Gap of an XYZ ferromagnet at its factorizing field on the stack of honeycomb layers

Spins ½ sit on the stack of honeycomb layers (each site has 3 in-plane bonds and 2 interlayer bonds). H sums a term h over the bonds: P + (2/3)Q on in-plane bonds and P + Q on interlayer bonds, where P projects on 3|↑↑⟩ − 4|↓↓⟩ and Q on the singlet. Bound the least nonzero level Δ in the limit of large tori.

All bounds are rounded outwards (lower ones down, upper ones up). The percentage width comes from the printed bounds.

In Pauli matrices, h = 5/12 − (61/150)XX′ + (11/150)YY′ + (1/12)ZZ′ − (7/100)(Z + Z′) on in-plane bonds and h = 1/2 − (49/100)XX′ − (1/100)YY′ − (7/100)(Z + Z′) on interlayer bonds. The two uniform products of |↑⟩ ± (√3/2)|↓⟩ have zero energy, and overlap by 1/7 per site.

Upper bounds. Call one ground state's spin 0 and the orthogonal spin 1. Then h on in-plane bonds gives 01 the energy 61/75 and 11 the energy 1/25, with amplitude 11/75 for 01 ↔ 10 and −2√3/25 for 01 ↔ 11; h on interlayer bonds gives 01 the energy 49/50 and 11 the energy 1/25, with amplitude −1/50 for 01 ↔ 10 and −2√3/25 for 01 ↔ 11. Waves of a few flips become orthogonal to both ground states on large tori. One flip spread evenly over all sites costs 3 × 24/25 + 2 × 24/25 = 24/5. The normalized uniform waves of one flip, two on in-plane bonds and two on interlayer bonds have the matrix [[24/5,−6√2/25,−4√3/25], [−6√2/25,541/75,0], [−4√3/25,0,172/25]], whose lowest level gives Δ ≤ 4.72. The best one-flip Bloch wave found gives Δ ≤ 3.921. Bloch waves of all configurations within 1, 2 moves of one flip (7, 41 per cell, 0.05 s) give 3.895, 3.894, and 99.1% of the best one's weight is on single flips. Allowing up to 4 moves gains nothing in the first 4 digits.

Lower bounds come from H² ≥ γH. In H², products of disjoint bonds are ≥ 0, and adjacent ones obey {h,h′} ≥ −c(h + h′), with c set by the worse parity sector of three spins:
in-plane then in-plane, on ↓↑↑, ↑↓↑, ↑↑↓, ↓↓↓: h + h′ = [[52,−25,0,−36], [−25,50,−25,0], [0,−25,52,−36], [−36,0,−36,96]]/75, {h,h′} = [[1350,−1300,1921,−2628], [−1300,1250,−1300,1800], [1921,−1300,1350,−2628], [−2628,1800,−2628,4608]]/5625, c = 0.1464 ≤ 0.147
in-plane then interlayer, on ↑↑↑, ↓↓↑, ↓↑↓, ↑↓↓: h + h′ = [[108,−72,0,−72], [−72,171,−75,0], [0,−75,125,−50], [−72,0,−50,146]]/150, {h,h′} = [[972,−1548,1500,−1248], [−1548,2400,−1825,1489], [1500,−1825,1250,−1425], [−1248,1489,−1425,1600]]/3750, c = 0.1385 ≤ 0.139
interlayer then interlayer, on ↑↑↑, ↓↓↑, ↓↑↓, ↑↓↓: h + h′ = [[36,−24,0,−24], [−24,57,−25,0], [0,−25,50,−25], [−24,0,−25,57]]/50, {h,h′} = [[648,−1032,1200,−1032], [−1032,1600,−1425,1201], [1200,−1425,1250,−1425], [−1032,1201,−1425,1600]]/2500, c = 7/50
Also (2/3)h ≤ h² ≤ h on in-plane bonds and h² = h on interlayer bonds. So the weakest bonds, the in-plane ones, are left with γ = 2/3 − 4 × 0.147 − 4 × 0.139 ≈ −0.48, which proves nothing.

Knabe's argument squares the star of bonds at each site, which counts each adjacent pair once and each h² twice. The star of 5 has gap ≥ 0.789. Then each bond is left with γ = 0.789 + 0.789 − 1, and Δ ≥ 0.578.
The squares of bonds have gap 104/75. Square each instead, correct the count of h², and pay c for the adjacent pairs left over. Then the weakest bonds, the in-plane ones, are left with γ = 2 × 104/75 − 1 − 4 × 0.147, and Δ ≥ 889/750.

A semidefinite program instead splits H² − γH, sharing out its nearby products and each P and Q among clusters so that every cluster's operator is ≥ 0:
clusters added | shapes so far | unknown weights | Δ ≥ | seconds
three connected sites | 3 | 8 | fails (≈ −0.23) | 0.01
a site with its neighbours and all their mutual bonds | 4 | 15 | 0.750 | 0.05
loops of 4 and 6 sites | 6 | 27 | 2.79 | 0.1
all connected sets of 4 | 16 | 90 | 2.80 | 0.2
all connected sets of 5 | 46 | 449 | 3.08 | 1
two loops with a common bond, up to 7 sites | 48 | 477 | 3.851 | 1
Without the products of disjoint bonds, the last row would give 0.750.

So 3.851 ≤ Δ ≤ 3.894, a width of 1.1% of the upper bound.